Three lower bounds compared for a cosh-type well on the line

(a) A particle on the line has H = −d²/dx² + V with V = 2 cosh²x + 4 sech⁴x (ħ²/2m = 1). E₀ is its lowest energy. Bound E₀ by a solvable potential, by a factorization and by Temple's inequality.
(b) As in (a), with V = 4 cosh²x + 4 sech⁴x.

Bounds are rounded outwards (lower ones down, upper ones up), and energy variances are rounded up. Gaps, percentages and ratios of misses come from the rounded numbers as printed.

(a) The ground state has no node, so work among even states. Put y = sech²x ∈ (0, 1], so that y′ = −2y tanh x, tanh²x = 1 − y and V = 2/y + 4y².

The Pöschl–Teller potential V₀ = −2y has levels eₙ = −(1 − 2n)² for n < 1/2, and a continuum from 0. Since
  y(V − V₀ − 47/8) = 2 − 47y/8 + 2y² + 4y³ = 4y(y − 1/2)² + 6(y − 55/96)² + 47/1536 ≥ 0
min–max gives E₀ ≥ −1 + 47/8 = 39/8.

For real W(x), integrating ‖ψ′ + Wψ‖² by parts gives H = A†A + U, with A = d/dx + W and U = V + W′ − W². As A†A ≥ 0, E₀ ≥ inf U, and a number lies under U if the difference can be written with no negative term. With W = (a + by + ky²) tanh x, U = 2/y − a² + (a² − 2ab + a − 2b)y + (2ab − 2ak − b² + 3b − 4k + 4)y² + (2ak + b² − 2bk + 5k)y³ + (2bk − k²)y⁴ + k²y⁵, and inf U is largest near a = 3.15, b = −4.19 and k = 1.24. For W = (19/6 − 17y/4 + 4y²/3) tanh x,
  W′ = 35y/3 − 217y²/12 + 20y³/3 and W² = 361/36 − 665y/18 + 7693y²/144 − 5449y³/144 + 118y⁴/9 − 16y⁵/9
  U = 2/y − 361/36 + 875y/18 − 9721y²/144 + 6409y³/144 − 118y⁴/9 + 16y⁵/9
  y(U − 49/8) = 2 − 1163y/72 + 875y²/18 − 9721y³/144 + 6409y⁴/144 − 118y⁵/9 + 16y⁶/9 = (y − 3/8)²[(y − 7/8)²[(16/9)(y − 39/16)² + 22/3] + (y − 2/3)² + 11/512 + y/288] + (505/65536 − 7y/2304) ≥ 0
so E₀ ≥ 49/8 = 6.125.

Let E₁ be the next level in this sector. The Pöschl–Teller potential V₀ = −12y has levels eₙ = −(3 − 2n)² for n < 3/2, and a continuum from 0. Since
  y(V − V₀ − 83/8) = 2 − 83y/8 + 12y² + 4y³ = (y − 3/8)²(95/8 + 4y) + (25/8)(y − 13/40)² ≥ 0
min–max gives E₁ ≥ −1 + 83/8 = 75/8. If E₁ ≥ ρ, then (H − E₀)(H − ρ) ≥ 0, so a state of mean energy η < ρ and variance σ² gives Temple's bounds η − σ²/(ρ − η) ≤ E₀ ≤ η.

For ψ = (1 − y/2)φ with φ = sech³x, (H − 6)ψ = (2/y − 16 + 55y/2 − 11y² − 2y³)φ. Averaging over the normalized φ², ⟨yⁿ⁺¹⟩/⟨yⁿ⟩ = 2(n + 3)/(2n + 7), so ⟨1/y²⟩ = 15/8, ⟨1/y⟩ = 5/4, ⟨y⟩ = 6/7, ⟨y²⟩ = 16/21, ⟨y³⟩ = 160/231, ⟨y⁴⟩ = 640/1001, ⟨y⁵⟩ = 256/429 and ⟨y⁶⟩ = 4096/7293. Then
  ‖ψ‖² = ⟨1 − y + y²/4⟩ = 1 − 6/7 + 4/21 = 1/3
  (ψ, (H − 6)ψ) = ⟨2/y − 17 + 71y/2 − 99y²/4 + 7y³/2 + y⁴⟩ = 5/2 − 17 + 213/7 − 132/7 + 80/33 + 640/1001 = 811/6006
  ‖(H − 6)ψ‖² = ⟨4/y² − 64/y + 366 − 924y + 4401y²/4 − 541y³ + 11y⁴ + 44y⁵ + 4y⁶⟩ = 15/2 − 80 + 366 − 792 + 5868/7 − 86560/231 + 640/91 + 1024/39 + 16384/7293 = 20523/34034
so η = 6 + (811/6006)/(1/3) = 12823/2002 and σ² = (20523/34034)/(1/3) − (811/2002)² < 1.65. Thus E₀ ≥ 12823/2002 − 1.65/(75/8 − 12823/2002) > 5.849.

So 6.125 ≤ E₀ ≤ 6.406, a gap of 19% of the zero-point energy (1.50). Numerically (uncertified) E₀ ≈ 6.2592. On the same scale the lower bounds 4.875, 6.125 and 5.849 miss it by 92%, 8.9% and 27%, and the upper by 9.8%. Here the factorization comes 0.4102/0.1342 ≈ 3.1 times closer than Temple's inequality.

(b) Put y = sech²x ∈ (0, 1], so that y′ = −2y tanh x, tanh²x = 1 − y and V = 4/y + 4y².

The Pöschl–Teller potential V₀ = −2y has levels eₙ = −(1 − 2n)² for n < 1/2, and a continuum from 0. Since
  y(V − V₀ − 9) = 4 − 9y + 2y² + 4y³ = 4y(y − 3/4)² + 8(y − 45/64)² + 23/512 ≥ 0
min–max gives E₀ ≥ −1 + 9 = 8.

With W = (a + by) tanh x, U = 4/y − a² + (a² − 2ab + a − 2b)y + (2ab − b² + 3b + 4)y² + b²y³, and inf U is largest near a = 3.31 and b = −2.37. For W = (41/12 − 5y/2) tanh x,
  W′ = 101y/12 − 15y²/2 and W² = 1681/144 − 4141y/144 + 70y²/3 − 25y³/4
  U = 4/y − 1681/144 + 5353y/144 − 161y²/6 + 25y³/4
  y(U − 107/12) = 4 − 2965y/144 + 5353y²/144 − 161y³/6 + 25y⁴/4 = (1 − y)[(y − 1/2)²(907/72 − 25y/4) + (125/72)(y − 7/10)²] ≥ 0
so E₀ ≥ 107/12 > 8.91.

The Pöschl–Teller potential V₀ = −20y has levels eₙ = −(4 − 2n)² for n < 2, and a continuum from 0. Since
  y(V − V₀ − 37/2) = 4 − 37y/2 + 20y² + 4y³ = 4y(y − 1/2)² + 24(y − 13/32)² + 5/128 ≥ 0
min–max gives E₁ ≥ −4 + 37/2 = 29/2.

For ψ = φ = sech³x, (H + 9)ψ = (4/y + 12y + 4y²)φ. Averaging over the normalized φ², ⟨yⁿ⁺¹⟩/⟨yⁿ⟩ = 2(n + 3)/(2n + 7), so ⟨1/y²⟩ = 15/8, ⟨1/y⟩ = 5/4, ⟨y⟩ = 6/7, ⟨y²⟩ = 16/21, ⟨y³⟩ = 160/231 and ⟨y⁴⟩ = 640/1001. Then
  (ψ, (H + 9)ψ) = ⟨4/y + 12y + 4y²⟩ = 5 + 72/7 + 64/21 = 55/3
  ‖(H + 9)ψ‖² = ⟨16/y² + 96 + 32y + 144y² + 96y³ + 16y⁴⟩ = 30 + 96 + 192/7 + 768/7 + 5120/77 + 10240/1001 = 340206/1001
so η = −9 + 55/3 = 28/3 and σ² = 340206/1001 − (55/3)² < 3.76. Thus E₀ ≥ 28/3 − 3.76/(29/2 − 28/3) = 20008/2325 > 8.60.

So 8.91 ≤ E₀ ≤ 9.34, a gap of 28% of the zero-point energy (1.55). Numerically (uncertified) E₀ ≈ 9.113. On the same scale the lower bounds 8.00, 8.91 and 8.60 miss it by 72%, 13% and 33%, and the upper by 15%. Here the factorization comes 0.513/0.203 ≈ 2.5 times closer than Temple's inequality.